Young-diagram inequalities for the SU(3) double comb

For each n ∈ ℤ, the sites aₙ, bₙ and cₙ have three states (colours), P swaps two sites, and

H = Σₙ [4 P(bₙ, bₙ₊₁) − P(aₙ, bₙ) − P(bₙ, cₙ)].

Bound the ground-state energy per cell, e, in exact rationals.

Bounds and percentage ranges are rounded outwards (lower ends down, upper ends up), but values after ≈ are rounded to the nearest. The gap and percentages come from the printed bounds.

Averaged over n, let x = ⟨P(bₙ, bₙ₊₁)⟩ and y = ⟨P(aₙ, bₙ) + P(bₙ, cₙ)⟩/2, so that e = 4x − 2y. A block here is two groups of sites, with one coupling inside each and one between them. The sum P(A) of all swaps in a group equals Σ(column − row) over the boxes of its Young diagram, which has at most three rows and is written by row lengths. The swaps across are P(A; B) = P(A ∪ B) − P(A) − P(B), and α⊗β → γ gives the diagrams of A, B and A ∪ B. A block's lowest level, averaged over its images under the lattice's symmetries, is a linear inequality on the means, and a linear program combines these.

Single bonds give x ≥ −1 and y ≤ 1, so e ≥ −4 − 2 = −6. Such blocks of three, four, five or six gain nothing in x and y alone.

All two-group blocks of up to six among seven consecutive sites (ordered a₁, b₁, c₁, a₂, …), with 10 unknowns, stay at −6.

From above, take products of antisymmetrized blocks. A swap is −1 inside one, and between blocks its mean is the chance of equal colours. Periods of 1, 2, 3 and 4 cells were searched.
- Single sites, repeated every two cells: give colour 1 to a₁, b₁, c₁ and colour 2 to a₂, b₂, c₂. Then x = 0 and y = 1, so e ≤ −2.
- Pairs, repeated every three cells: antisymmetrize b₂b₃ in colours {1, 2}; give colour 1 to a₂, c₂, a₃, c₃ and colour 3 to a₁, b₁, c₁. Then x = (2×0 − 1)/3 = −1/3 and y = (2×1 + 4×1/2)/6 = 2/3, so e ≤ −8/3 ≈ −2.6667.
- Up to three sites, repeated every three cells: antisymmetrize b₁b₂b₃ in a singlet; give colour 1 to a₁, c₁, a₂, c₂, a₃, c₃. Then x = (−2×1 + 1/3)/3 = −5/9 and y = 1/3, so e ≤ −26/9 ≈ −2.8889.

Numerically, weighted clusters of 9 sites certify e ≥ −4.952 (1 s for the best cluster tried), and a matrix-product state of bond dimension 32 certifies e ≤ −4.060 (3 s). The gap between the rational bounds −6 and −26/9 is 3.11, about 66% of the best upper bound's depth below the infinite-temperature energy of 2/3. By the numerical bounds, the rational lower bound's own error is 33 to 63% of that gap.

The matrix-product state has x = −0.6344 and y = 0.7613 (uncertified). Its excess over −6, which includes its own error, is the sum of each inequality's slack times its multiplier:

inequality | slack | multiplier | product
x ≥ −1 | 0.3656 | 4 | 1.4624
y ≤ 1 | 0.2387 | 2 | 0.4774

These products, from the rounded means, add up to 1.9398.